Borromean windows of AAABB and its parts, in soft-core wells

Particles move in the three-dimensional continuum at zero total momentum, with H = Σkᵢpᵢ² + gΣxᵢⱼ v(rᵢⱼ), p = −i∇ and v(r) = exp(−(r/0.5)²) − exp(−r²). Here k = ħ²/2m is 1/5 for A and 1 for B, and x is 0 for AA, 1 for AB and 0 for BB. Like particles are bosons. For AAB, ABB, AAAB, AABB and AAABB, numbered as written, bound the critical g above which H has negative spectrum. Which can be bound while none of their parts is?

Bounds are rounded outwards (lower ones down, upper ones up), which can only narrow a proved window. The table's ratios come from the printed bounds, and are also rounded outwards.

Counting nodes at zero energy shows that p² + gv first binds at g₀ ∈ [3.3324, 3.3325]. So a pair binds at g₀(kᵢ + kⱼ)/x, which is in [3.998, 3.999] for AB.
If the kinetic energy T is at least Σaᵢⱼpᵢⱼ², with each pᵢⱼ conjugate to rᵢⱼ, then H ≥ 0 for g ≤ g₀ min(a/x). The naive shares (kᵢ + kⱼ)/(number of bodies − 1) drop each pair's overall motion, and Hall and Post's (kᵢ + kⱼ)(mᵢ + mⱼ)/Σm do not. Better still, take a simplex with squared edges Dᵢⱼ, put (Dⱼₗ − Dᵢₗ)/2Dᵢⱼ of each spectator's pₗ into pᵢⱼ, match T whenever pᵢ = −pⱼ and the rest vanish, and tune D until a is nearly proportional to x. Shares and their equations are exact rationals, used unrounded, and decimals of a/x are rounded down. In the other direction, a trial state has negative energy above g = ⟨T⟩/⟨−Σxv⟩.

AAB. For AB, the naive a/x = 3/5 gives 1.999, and Hall and Post's 0.6545 gives 2.181. Edges D₁₂ = 24 and D₁₃ = 26 give p₁₂ = (p₁ − p₂)/2 and p₁₃ = (p₁ − p₃)/2 + (1/26)p₂. Matching needs
a₁₂ + 0.4260 a₁₃ ≈ 0.4
(1/4) a₁₂ + 1.2899 a₁₃ ≈ 1.2
so T = 0.004 p₁₂² + 0.9295 (p₁₃² + p₂₃²). Now a/x ≥ 0.9295, and nothing binds up to 3.097. A Gaussian with ⟨r²⟩ ≈ (3.41, 3.67) has ⟨T⟩ ≤ 1.141 and ⟨Σxv⟩ ≤ −0.2557, so its energy is negative from g = 4.463.

ABB. For AB, the naive a/x = 3/5 gives 1.999, and Hall and Post's 36/35 gives 3.427. Edges D₁₂ = 35 and D₂₃ = 64 give p₁₂ = (p₁ − p₂)/2 + (29/70)p₃ and p₂₃ = (p₂ − p₃)/2. Matching needs
(1234/1225) a₁₂ + (1/4) a₂₃ = 6/5
(2048/1225) a₁₂ + a₂₃ = 2
so T = (1715/1444) (p₁₂² + p₁₃²) + (26/1805) p₂₃². Now a/x ≥ 1.187, and nothing binds up to 3.955. A Gaussian with ⟨r²⟩ ≈ (3.67, 6.73) has ⟨T⟩ ≤ 1.460 and ⟨Σxv⟩ ≤ −0.2557, so its energy is negative from g = 5.710.

AAAB. For AB, the naive a/x = 2/5 gives 1.332, and Hall and Post's 9/20 gives 1.499. Edges D₁₂ = 300 and D₁₄ = 301 give p₁₂ = (p₁ − p₂)/2 and p₁₄ = (p₁ − p₄)/2 + (1/602)(p₂ + p₃). Matching needs
(3/2) a₁₂ + 0.4967 a₁₄ ≈ 0.4
(1/2) a₁₂ + 1.5033 a₁₄ ≈ 1.2
so T ≈ 0.002647 (p₁₂² + p₁₃² + p₂₃²) + 0.7973 (p₁₄² + p₂₄² + p₃₄²). Now a/x ≥ 0.7973, and nothing binds up to 2.656. A Gaussian with ⟨r²⟩ ≈ (3.67, 3.67) has ⟨T⟩ ≤ 1.470 and ⟨Σxv⟩ ≤ −0.3836, so its energy is negative from g = 3.833.

AABB. For AB, the naive a/x = 2/5 gives 1.332, and Hall and Post's 3/5 gives 1.999. Edges D₁₂ = 54, D₁₃ = 77 and D₃₄ = 121 give p₁₂ = (p₁ − p₂)/2, p₁₃ = (p₁ − p₃)/2 + (23/154)p₂ + (2/7)p₄ and p₃₄ = (p₃ − p₄)/2. Matching needs
a₁₂ + 0.4918 a₁₃ ≈ 0.4
(1/4) a₁₂ + 1.4862 a₁₃ + (1/4) a₃₄ ≈ 1.2
(121/49) a₁₃ + a₃₄ = 2
so T ≈ 0.004364 p₁₂² + 0.8044 (p₁₃² + p₁₄² + p₂₃² + p₂₄²) + 0.01355 p₃₄². Now a/x ≥ 0.8044, and nothing binds up to 2.680. A Gaussian with ⟨r²⟩ ≈ (2.59, 3.67, 5.78) has ⟨T⟩ ≤ 1.980 and ⟨Σxv⟩ ≤ −0.5115, so its energy is negative from g = 3.871.

AAABB. For AB, the naive a/x = 3/10 gives 0.999, and Hall and Post's 0.4235 gives 1.411. Edges D₁₂ = 96, D₁₄ = 123 and D₄₅ = 176 give p₁₂ = (p₁ − p₂)/2, p₁₄ = (p₁ − p₄)/2 + (9/82)(p₂ + p₃) + (53/246)p₅ and p₄₅ = (p₄ − p₅)/2. Matching needs
(3/2) a₁₂ + 0.6092 a₁₄ ≈ 0.4
(1/2) a₁₂ + 1.8469 a₁₄ + (1/4) a₄₅ ≈ 1.2
3.0712 a₁₄ + a₄₅ ≈ 2
so T ≈ 0.003984 (p₁₂² + p₁₃² + p₂₃²) + 0.6468 (p₁₄² + p₁₅² + p₂₄² + p₂₅² + p₃₄² + p₃₅²) + 0.01346 p₄₅². Now a/x ≥ 0.6468, and nothing binds up to 2.155. A Gaussian with ⟨r²⟩ ≈ (2.88, 3.67, 5.26) has ⟨T⟩ ≤ 2.392 and ⟨Σxv⟩ ≤ −0.7673, so its energy is negative from g = 3.118.

Sums of correlated Gaussians (their number and time in brackets) give upper bounds. A cluster also has negative spectrum once any part of it does, which gives the better upper bound 3.999 for ABB (from AB). The last column is the critical g relative to the g at which one of the cluster's pairs first binds, so it is at most 1.
cluster | critical g ≥ | ≤, small basis | ≤, large basis | ratio
AAB | 3.097 | 3.611 (8, 0.1 s) | 3.595 (32, 1.2 s) | [0.774, 0.900]
ABB | 3.955 | 4.016 (8, 0.2 s) | 4.002 (32, 1.1 s) | [0.988, 1.000]
AAAB | 2.656 | 3.259 (6, 0.2 s) | 3.242 (28, 2.6 s) | [0.664, 0.811]
AABB | 2.680 | 3.250 (10, 0.5 s) | 3.241 (48, 7.3 s) | [0.670, 0.811]
AAABB | 2.155 | 2.741 (6, 0.7 s) | 2.731 (28, 12 s) | [0.538, 0.684]
AAB is bound with no bound part for 3.595 < g ≤ 3.998. For ABB no window below the pair's 3.998 is proved. AAAB has negative spectrum before any pair does, but AAB is only excluded up to 3.097, so which of them binds first is undecided. AABB has negative spectrum before any pair does, but AAB is only excluded up to 3.097, so which of them binds first is undecided. AAABB has negative spectrum before any pair does, but AAAB is only excluded up to 2.656, so which of them binds first is undecided.